NO¹⁴⁺ at a bond length of 2, lowest δ state: bounding the mean distance from the nucleus of charge 8 from both sides by a moment bootstrap

An electron moves around two fixed nuclei on the z axis: A, of charge 8, at z = −1, and B, of charge 7, at z = 1. Its distances are a from A and b from B. E is the lowest level with angular momentum 2 about the z axis. In atomic units, without the constant Coulomb energy between A and B,
  H = −∇²/2 + V, with V = −8/a − 7/b.
Take it as known from a trial state that E ≤ −6.98127. The trial state's other means are not bounds, however. The task is to bound the mean distance from the nucleus of charge 8 in the exact state, without a basis set.

The configurations are |a − b| ≤ 2 ≤ a + b. Let c = (a² + b² − 4)/(2ab), the cosine of the angle between the directions to A and B. The lowest state is unique and has no nodes beyond those that its symmetry forces, so it is χ times a function of a and b, where χ = (x + iy)². As ∇²χ = 0, ∇²(χf) = χΔf, where Δf = ∇²f + 2∇χ·∇f/χ. Then
  |∇a|² = 1, |∇b|² = 1, ∇a·∇b = c, Δa = 6/a, Δb = 6/b.
The quantity to bound is the mean of O = a. In the trial state, which comes from a large variational calculation, this mean is about 1.42 (computed).

Let ψ be the lowest state, ⟨X⟩ the mean of X with weight |ψ|², and g = ∇ ln(ψ/χ). For any function f, ⟨f(H − E)⟩ = 0, which after integrating by parts reads
  ⟨f|g|²/2 + f(V − E) − Δf/4⟩ = 0.
For any vector field Y, integrating by parts gives
  ⟨Y·g + div Y/2⟩ = 0,
where div includes the weight |χ|², so that div(h∇v) = ∇h·∇v + hΔv. Here Y and ∇f must stay bounded near the charges, have no jumps, and grow at most like a power, so that no boundary term is left. The bootstrap keeps a few of these identities, forgets that they come from a wave function, and allows any probability distribution of the configuration and of g that satisfies them. The bound is the most extreme mean of any allowed distribution. An identity that this distribution already satisfies can't improve it alone. One that it violates may not either, if other distributions tie with it. To prove a bound, add the identities with multipliers, so that f and Y become sums. Completing the square in g gives
  ⟨f(V − E) − Δf/4 + div Y/2 − |Y|²/(2f)⟩ ≤ 0, provided that f ≥ 0.
As f ≥ 0, this stays true with E raised to −6.98127. Call the function in these brackets U. Then if O + U ≥ C everywhere, ⟨O⟩ ≥ C, and if O − U ≤ C everywhere, ⟨O⟩ ≤ C. “Proved” means that this was verified rigorously for all configurations by Bernstein subdivision. Proved bounds are rounded outwards. Limits are for ε → 0⁺, and a vanishing probability can still add to a mean that is large there. The distributions are rounded, so they meet even the kept identities only to within about 3% of their terms.

Each round scans a list of 26 simple identities (27 for the upper bound) for single additions, taking each f with its matching Y. It also looks for groups, by adding all the identities up to some degree and, if they gain, dropping the least useful in turn. It sets aside additions that gain too little, are numerically doubtful, or would bring more than 6 new identities or 14 in all. Of the rest it keeps the one with the largest estimate of ln(old gap/new gap)/(n + 1), even if another has a better bound. Here n is the number of identities added, and the gap is to the trial state's mean of O. Any other additions shown are picked afterwards, and only if their bounds are worse and don't nearly tie. The tests on the distributions also come afterwards, and play no part in the choice.

First the lower bound. Start with (1), (2) and (3):
  (1) f = 1: ⟨|g|²⟩/2 − 8⟨1/a⟩ − 7⟨1/b⟩ − E = 0.
  (2) Y = ∇a: ⟨∇a·g⟩ + 3⟨1/a⟩ = 0.
  (3) Y = ∇b: ⟨∇b·g⟩ + 3⟨1/b⟩ = 0.
With f = 0.012 and Y = 0.08∇a + 0.03∇b, ⟨O⟩ ≥ 0.34 is proved.

Round 1. Some of the candidate identities:
  (4) f = b²: ⟨b²|g|²⟩/2 − 7/2 − 8⟨b²/a⟩ − 7⟨b⟩ − E⟨b²⟩ = 0.
  (5) Y = b²∇a: ⟨b²∇a·g⟩ + 3⟨b²/a⟩ + ⟨bc⟩ = 0.
  (6) Y = b²∇b: ⟨b²∇b·g⟩ + 4⟨b⟩ = 0.
  (7) f = b: ⟨b|g|²⟩/2 − 3⟨1/b⟩/2 − 7 − 8⟨b/a⟩ − E⟨b⟩ = 0.
  (8) Y = b∇a: ⟨b∇a·g⟩ + 3⟨b/a⟩ + ⟨c⟩/2 = 0.
  (9) f = a: ⟨a|g|²⟩/2 − 3⟨1/a⟩/2 − 8 − 7⟨a/b⟩ − E⟨a⟩ = 0.
  (10) Y = a∇a: ⟨a∇a·g⟩ + 7/2 = 0.
  (11) Y = a∇b: ⟨a∇b·g⟩ + 3⟨a/b⟩ + ⟨c⟩/2 = 0.
  (12) f = ab²: ⟨ab²|g|²⟩/2 − 7⟨a⟩/2 − 3⟨b²/a⟩/2 − 7⟨ab⟩ − 8⟨b²⟩ − ⟨bc⟩ − E⟨ab²⟩ = 0.
  (13) Y = ab²∇a: ⟨ab²∇a·g⟩ + 7⟨b²⟩/2 + ⟨abc⟩ = 0.
  (14) Y = ab²∇b: ⟨ab²∇b·g⟩ + 4⟨ab⟩ + ⟨b²c⟩/2 = 0.
Adding identities to those kept so far would give (computed):
  (4), (5) and (6): ⟨O⟩ ≥ 1.11
  (7) and (8): ⟨O⟩ ≥ 1.14
  (9), (10) and (11): ⟨O⟩ ≥ 0.78
  (12), (13) and (14): ⟨O⟩ ≥ 0.76
Keep (7) and (8). Leaving one of them out would give, for example (computed):
  (7) alone: ⟨O⟩ ≥ 0.56
With f = 0.09 + 0.48b and Y = (1.7b − 0.4)∇a + 0.9∇b, ⟨O⟩ ≥ 1.12 is proved.
The allowed distribution with the smallest ⟨O⟩ is about this one (computed), which no wave function has:
  probability 0.653 at a = 0.91, b = 2.28 (on the side of A), with g = −2.93∇a − 0.76∇b
  probability 0.3 at a = 1.56, b = 1.2 (on the side of B), with g = −2.46∇a − 1.35∇b
  probability 0.047 at a = 1.5, b = 0.5 (between A and B, on the side of B), with g = −1.36∇a − 2.73∇b

Round 2. Some of the candidate identities, tested on this distribution with E = −6.98127:
  (15) Y = b∇b: ⟨b∇b·g⟩ + 7/2 = 0.
    Here the left side is −3.75 + 3.50 ≈ −0.25.
  (9) as above.
    Here the left side is 5.22 − 1.41 − 8.00 − 5.54 + 7.91 ≈ −1.82.
  (10) as above.
    Here the left side is −3.00 + 3.50 ≈ 0.50.
  (11) as above.
    Here the left side is −1.99 + 2.37 + 0.13 ≈ 0.51.
Adding identities to those kept so far would give (computed):
  (15): ⟨O⟩ ≥ 1.148
  (9), (10) and (15): ⟨O⟩ ≥ 1.259
  (10): ⟨O⟩ ≥ 1.171
  (11): ⟨O⟩ ≥ 1.177
Keep (9), (10) and (15). Leaving one of them out would give, for example (computed):
  (9) and (15) alone: ⟨O⟩ ≥ 1.204
  (10) and (15) alone: ⟨O⟩ ≥ 1.176
With f = 0.78 − 0.24a + 0.5b and Y = (0.7 − 0.6a + 2b)∇a + (1.7 − 0.2b)∇b, ⟨O⟩ ≥ 1.253 is proved.
The allowed distribution with the smallest ⟨O⟩ is about this one (computed), which no wave function has:
  probability 0.699 at a = 0.94, b = 2.13 (on the side of A), with g = −2.71∇a − 0.79∇b
  probability 0.25 at a = 1.7, b = 1.2 (on the side of B), with g = −2.14∇a − 1.5∇b
  probability 0.026 at a = 4.3, b = 2.3 (on the axis, on the side of B), with g = −3.03∇a − 1.38∇b
  probability 0.025 at a = 1.45, b = 0.55 (between A and B, on the side of B), with g = −1.32∇a − 2.25∇b
  probability 0.025ε at a = 1/ε + 2, b = 1/ε (far away, on the axis, on the side of B), with g = −5.38∇a + 0.77∇b

Round 3. Some of the candidate identities, tested on this distribution with E = −6.98127:
  (11) as above.
    Here the left side is −2.50 + 2.33 + 0.13 ≈ −0.04.
  (16) f = ab: ⟨ab|g|²⟩/2 − 3⟨a/b⟩/2 − 3⟨b/a⟩/2 − 7⟨a⟩ − 8⟨b⟩ − ⟨c⟩/2 − E⟨ab⟩ = 0.
    Here the left side tends to +∞.
  (17) Y = ab∇a: ⟨ab∇a·g⟩ + 7⟨b⟩/2 + ⟨ac⟩/2 = 0.
    Here the left side tends to −∞.
  (18) Y = ab∇b: ⟨ab∇b·g⟩ + 7⟨a⟩/2 + ⟨bc⟩/2 = 0.
    Here the left side tends to −∞.
  (19) f = a²: ⟨a²|g|²⟩/2 − 7/2 − 7⟨a²/b⟩ − 8⟨a⟩ − E⟨a²⟩ = 0.
    Here the left side tends to +∞.
  (20) Y = a²∇a: ⟨a²∇a·g⟩ + 4⟨a⟩ = 0.
    Here the left side tends to −∞.
  (21) Y = a²∇b: ⟨a²∇b·g⟩ + 3⟨a²/b⟩ + ⟨ac⟩ = 0.
    Here the left side tends to −∞.
Adding identities to those kept so far would give (computed):
  (11): no gain (meaning under about 1% of what is left to gain)
  (16), (17) and (18): ⟨O⟩ ≥ 1.285
  (19), (20) and (21): ⟨O⟩ ≥ 1.324
Keep (19), (20) and (21). Leaving one of them out would give, for example (computed):
  (19) and (21) alone: ⟨O⟩ ≥ 1.301
With f = 2.511 − 1.27a + 0.307b + 0.2a² and Y = (4.75 − 3.2a + 1.5b + 0.5a²)∇a + (2.37 − 0.4b + 0.03a²)∇b, ⟨O⟩ ≥ 1.32 is proved.
The allowed distribution with the smallest ⟨O⟩ is about this one (computed), which no wave function has:
  probability 0.754 at a = 1.22, b = 2 (on the side of A), with g = −2.45∇a − 0.862∇b
  probability 0.1 at a = 1.49, b = 0.74 (on the side of B), with g = −1.71∇a − 1.66∇b
  probability 0.091 at a = 2.05, b = 2.58 (on the side of A), with g = −2.7∇a − 0.951∇b
  probability 0.038 at a = 0.28, b = 2.28 (on the axis, on the side of A), with g = −2.55∇a − 0.51∇b
  probability 0.017 at a = 3.4, b = 1.4 (on the axis, on the side of B), with g = −1.87∇a − 2.31∇b

Round 4. Some of the candidate identities, tested on this distribution with E = −6.98127:
  (11) as above.
    Here the left side is −2.36 + 2.34 + 0.14 ≈ 0.12.
  (16) as above.
    Here the left side is 11.1 − 1.2 − 2.6 − 9.3 − 15.4 − 0.1 + 17.7 ≈ 0.2.
  (18) as above.
    Here the left side is −4.75 + 4.63 + 0.34 ≈ 0.22.
  (17) as above.
    Here the left side is −7.09 + 6.75 + 0.19 ≈ −0.15.
  (4) as above.
    Here the left side is 16.9 − 3.5 − 28.2 − 13.5 + 27.3 ≈ −1.0.
  (5) as above.
    Here the left side is −11.0 + 10.6 + 0.7 ≈ 0.3.
  (6) as above.
    Here the left side is −7.27 + 7.71 ≈ 0.44.
Adding identities to those kept so far would give (computed):
  (11): ⟨O⟩ ≥ 1.343
  (16), (17) and (18): ⟨O⟩ ≥ 1.360
  (4), (5) and (6): ⟨O⟩ ≥ 1.333
Keep (16), (17) and (18). Leaving one of them out would give, for example (computed):
  (16) and (18) alone: ⟨O⟩ ≥ 1.341
  (16) and (17) alone: ⟨O⟩ ≥ 1.353
With f = 2.5926 − 1.4a + 0.676b + 0.234a² − 0.15ab and Y = (4.467 − 3.2a + 2.62b + 0.6a² − 0.6ab)∇a + (2.63 − 0.33b − 0.06a² + 0.06ab)∇b, ⟨O⟩ ≥ 1.357 is proved.

Now the upper bound. Start with (1), (2) and (3).
No bound is found with these alone, so the search first adds (9) and (11).
With f = 0.001 + 0.248a and Y = 0.15∇a + (0.6a − 0.04)∇b, ⟨O⟩ ≤ 1.92 is proved.
The allowed distribution with the largest ⟨O⟩ is about this one (computed), which no wave function has:
  probability 0.994 at a = 1.52, b = 3.52 (on the axis, on the side of A), with g = −0.4∇a − 2.31∇b
  probability 0.006 at a = 0.0225, b = 1.9775 (between A and B, on the side of A), with g = −22.8∇a + 4∇b
  probability 0.54ε at a = 2 + ε, b = ε (at B), with g = −0.3∇a − 2.33∇b
  probability 0.4ε at a = 1/ε, b = 1/ε + 2 (far away, on the axis, on the side of A), with g = −2.42∇b

Round 1. Some of the candidate identities, tested on this distribution with E = −6.98127:
  (8) as above.
    Here the left side is −10.8 + 8.5 + 0.5 ≈ −1.8.
  (15) as above.
    Here the left side is −10.1 + 3.5 ≈ −6.6.
  (10) as above.
    Here the left side is −5.07 + 3.50 ≈ −1.57.
Adding identities to those kept so far would give (computed):
  (8) and (15): ⟨O⟩ ≤ 1.66
  (8): ⟨O⟩ ≤ 1.88
  (15): ⟨O⟩ ≤ 1.79
  (10): ⟨O⟩ ≤ 1.90
Keep (8) and (15). With f = 0.286 + 0.482a and Y = (0.53 + 0.6b)∇a + (0.6 + 1.3a − 0.5b)∇b, ⟨O⟩ ≤ 1.67 is proved.
The allowed distribution with the largest ⟨O⟩ is about this one (computed), which no wave function has:
  probability 0.545 at a = 1.08, b = 1.77 (on the side of A), with g = −1.97∇a − 1.39∇b
  probability 0.38 at a = 2.37, b = 1.06 (on the side of B), with g = −0.816∇a − 2.21∇b
  probability 0.066 at a = 2.4, b = 4.4 (on the axis, on the side of A), with g = −2.2∇a − 1.05∇b
  probability 0.009 at a = 0.6, b = 1.4 (between A and B, on the side of A), with g = −2.38∇a − 1.18∇b

Round 2. Some of the candidate identities, tested on this distribution with E = −6.98127:
  (19) as above.
    Here the left side is 12.0 − 3.5 − 17.2 − 13.2 + 22.0 ≈ 0.1.
  (21) as above.
    Here the left side is −7.88 + 7.38 + 0.69 ≈ 0.19.
  (7) as above.
    Here the left side is 6.1 − 1.0 − 7.0 − 9.6 + 11.7 ≈ 0.2.
  (10) as above.
    Here the left side is −3.57 + 3.50 ≈ −0.07.
  (20) as above.
    Here the left side is −6.88 + 6.61 ≈ −0.27.
Adding identities to those kept so far would give (computed):
  (7): no gain
  (10): ⟨O⟩ ≤ 1.652
  (19), (20) and (21): ⟨O⟩ ≤ 1.585
Keep (19), (20) and (21). Leaving one of them out would give, for example (computed):
  (19) and (21) alone: ⟨O⟩ ≤ 1.592
  (19) and (20) alone: no gain
With f = 0.628 − 0.03a + 0.22a² and Y = (1.26 + 0.2b + 0.07a²)∇a + (0.78 − 0.08a − 0.3b + 0.7a²)∇b, ⟨O⟩ ≤ 1.588 is proved.
The allowed distribution with the largest ⟨O⟩ is about this one (computed), which no wave function has:
  probability 0.599 at a = 1.13, b = 1.83 (on the side of A), with g = −1.96∇a − 1.18∇b
  probability 0.34 at a = 2.2, b = 1.02 (on the side of B), with g = −1.11∇a − 2.27∇b
  probability 0.061 at a = 2.6, b = 4.6 (on the axis, on the side of A), with g = −1.3∇a − 1.93∇b
  probability 0.018ε at a = ε, b = 2 + ε (at A), with g = −2.64∇a − 0.29∇b

Round 3. Some of the candidate identities, tested on this distribution with E = −6.98127:
  (10) as above.
    Here the left side is −3.50 + 3.50 ≈ 0.00.
  (16) as above.
    Here the left side is 10.7 − 1.7 − 1.9 − 11.1 − 13.8 − 0.1 + 19.1 ≈ 1.2.
  (18) as above.
    Here the left side is −6.27 + 5.54 + 0.30 ≈ −0.43.
  (17) as above.
    Here the left side is −6.58 + 6.03 + 0.29 ≈ −0.26.
Adding identities to those kept so far would give (computed):
  (10): no gain
  (17): ⟨O⟩ ≤ 1.566
  (16), (17) and (18): ⟨O⟩ ≤ 1.505
Keep (16), (17) and (18). Leaving one of them out would give, for example (computed):
  (16) and (18) alone: ⟨O⟩ ≤ 1.530
  (16) and (17) alone: ⟨O⟩ ≤ 1.564
With f = 0.9212 + 0.6463a + 0.142a² − 0.133ab and Y = (2.665 − 0.008b − 0.09a² + 0.4ab)∇a + (0.1 + 2.1a + 0.2b + 0.6a² − 0.9ab)∇b, ⟨O⟩ ≤ 1.509 is proved.
One more round was tried, but did not end in a better proved bound.

Together, 1.357 ≤ ⟨O⟩ ≤ 1.509.